²⁵Na in the d5/2–s1/2–d3/2 shell model with pairing and quadrupole forces

²⁵Na is modelled as three protons and six neutrons outside an inert ¹⁶O core, in the finite basis of the orbits 0d5/2, 1s1/2 and 0d3/2 at ε = 0, 0.9 and 5.1 MeV. They interact only through isovector pairing of time-reversed states, with G = 0.8 MeV (so that a J = 0 pair in one orbit gains (j + ½)G), and the force −0.2 MeV·(r₁r₂/b²)² P₂(cos θ₁₂) between distinct nucleons, for oscillator orbitals of length b. Bound the ground-state energy E, the lowest of 23,558 levels.

Bounds are rounded outwards (lower ones down, upper ones up). Gaps come from the printed numbers.

Diagonal elements of the interaction V, in MeV:
d5/2–d5/2, J = 0…5: −2.96, −0.37, −0.06, 0.23, 0.28, −0.20
d5/2–s1/2, J = 2, 3: 0.08, −0.40 (T = 0) and −0.08, 0.40 (T = 1)
d5/2–d3/2, J = 1…4: −0.43, 0.15, 0.22, −0.20 (T = 0) and −0.35, −0.04, 0.40, −0.08 (T = 1)
s1/2–s1/2, J = 0, 1: −0.80, 0
s1/2–d3/2, J = 1, 2: −0.40, −0.08 (T = 0) and 0.40, 0.08 (T = 1)
d3/2–d3/2, J = 0…3: −2.09, −0.10, 0.29, −0.10
Between J = 0 pairs in d5/2, s1/2, d3/2, V ≈ [−2.96, −2.08, −2.13; −2.08, −0.80, −1.70; −2.13, −1.70, −2.09].

Average over all determinants of protons (d5/2)³, neutrons (d5/2)⁶. Pair counts times means of the unrounded V, isospin 0 then 1, are 10.5·(−0.080) + 25.5·(−0.048) for d5/2–d5/2. With Σε = 0, this centroid gives E ≤ −2.06.

H is the sum over 36 pairs of V + (ε₁ + ε₂)/8, whose lowest eigenvalues, with their (J, T), are at least −5.668 (0, 1), −0.983 (1, 0), −0.787 (3, 0) and −0.643 (2, 1). So E ≥ 36·(−5.668) ≥ −204.05. By Sasaki's bound one pair state holds at most (9 − 1)/2 = 4 pairs, so filling the multiplets gives E ≥ 12·(−5.668) + 12·(−0.983) + 12·(−0.787) ≥ −89.26.

Minimizing ⟨H⟩ over two-body density matrices that obey necessary conditions gives a lower bound. Coupled to good angular momentum, the matrix has 63 entries, with ⟨T²⟩ ≥ 15/4. D, Q and G require ⟨O†O⟩ ≥ 0 for O = aa, a†a† and a†a, and T1 and T2 require ⟨O†O + OO†⟩ ≥ 0 for a†a†a† and a†a†a, in blocks labelled by the rank and isospin of O. Where a row's optimum clearly violates a block not yet imposed, one is named. The last row gives up isospin averaging, to fix exactly Z = 3 valence protons.
conditions | blocks, largest size | E ≥ | gap | violated eigenvalue | time
D | 10, 5 | −204.05 | 2675% | G(1, 0): −3.4 | 30 ms
DQ | 20, 5 | −204.05 | 2675% | G(1, 0): −3.4 | 60 ms
DG | 22, 8 | −18.76 | 129% | Q(3, 0): −0.0078 | 70 ms
DQG | 32, 8 | −18.76 | 129% | T1(1/2, 1/2): −0.21 | 80 ms
+T1 | 45, 22 | −16.59 | 99.6% | T2(5/2, 1/2): −0.095 | 0.2 s
+T2 | 60, 66 | −13.39 | 56% | – | 1 s
+sharp Z | 64, 130 | −12.54 | 44% | – | 15 s
From above, Hartree–Fock (0.2 s) gives −3.62 and diagonalization (23,558 states, 2 s) gives −9.34. So −12.54 ≤ E ≤ −9.34 MeV, with the lower bound from the +sharp Z row, whose own certificate isn't printed. Gaps to that upper bound are shares of 7.28 MeV, the trial state's gain below the centroid.

In the trial state, the DQG certificate's squares make up its gap of 9.42 MeV (G 65%, D 34%, Q 1%). Of its 12 G blocks, these matter most. Listed, from unrounded values, are the lowest eigenvalue at the DQ optimum, the MeV lost if the block is dropped, its squares' value in the trial state, and the main transitions in its leading square.
block | eigenvalue | loss | value | transitions
(1, 0) | −3.39 | 8.0 | 0.68 | 46% d3/2→d3/2, 29% d5/2→d5/2, 21% d3/2→d5/2
(3, 0) | −3.12 | 7.8 | 1.36 | 34% s1/2→d5/2, 26% d5/2→s1/2, 20% d5/2→d5/2
(2, 0) | −3.12 | 2.5 | 0.74 | 75% d3/2→d5/2, 8% d5/2→d5/2, 6% d3/2→s1/2
(5, 0) | −2.87 | 1.6 | 0.96 | 100% d5/2→d5/2
(1, 1) | −0.81 | 0.62 | 0.84 | 61% d3/2→d5/2, 17% s1/2→s1/2, 11% d5/2→d5/2
(4, 0) | −2.31 | 0.56 | 0.26 | 87% d3/2→d5/2, 10% d5/2→d3/2
(3, 1) | −0.74 | 0.10 | 0.79 | 33% s1/2→d5/2, 25% d5/2→s1/2, 24% d3/2→d5/2
(2, 1) | −0.74 | 0.074 | 0.53 | 46% d3/2→s1/2, 25% s1/2→d5/2, 17% d3/2→d5/2

The orbits' occupations (uncertified), and the number of pairs in the fullest J = 0 isotriplet, with I the total spin:
optimum | d5/2 | s1/2 | d3/2 | pairs | ⟨I²⟩
DQ | 4.92 | 1.94 | 2.14 | 36.00 | −367.9
DQG | 6.16 | 1.76 | 1.09 | 3.35 | 0.0
+T1 | 6.26 | 1.66 | 1.08 | 3.36 | 0.0
+T2 | 6.84 | 1.47 | 0.69 | 3.07 | 1.3
Hartree–Fock | 7.82 | 1.10 | 0.08 | 1.49 | 13.5
diagonalization | 7.02 | 1.47 | 0.51 | 2.61 | 8.8

The lowest level of each of these spins, with the same H, has these two lower bounds and upper bound:
I | DQG | +T2, proton number fixed exactly | E ≤
1/2 | −18.72 | −12.46 | −8.55
3/2 | −18.54 | −12.11 | −7.48
5/2 | −18.26 | −11.51 | −9.34
7/2 | −17.84 | −10.63 | −5.96
9/2 | −17.30 | −9.44 | −5.86
11/2 | −16.55 | −7.89 | −3.34
13/2 | −15.38 | −5.94 | −2.54
These figures can't order I = 1/2, 3/2, 7/2 or 9/2 against I = 5/2. Above the I = 5/2 level, I = 11/2 lies at 1.45 to 8.17 and I = 13/2 lies at 3.40 to 8.97 MeV.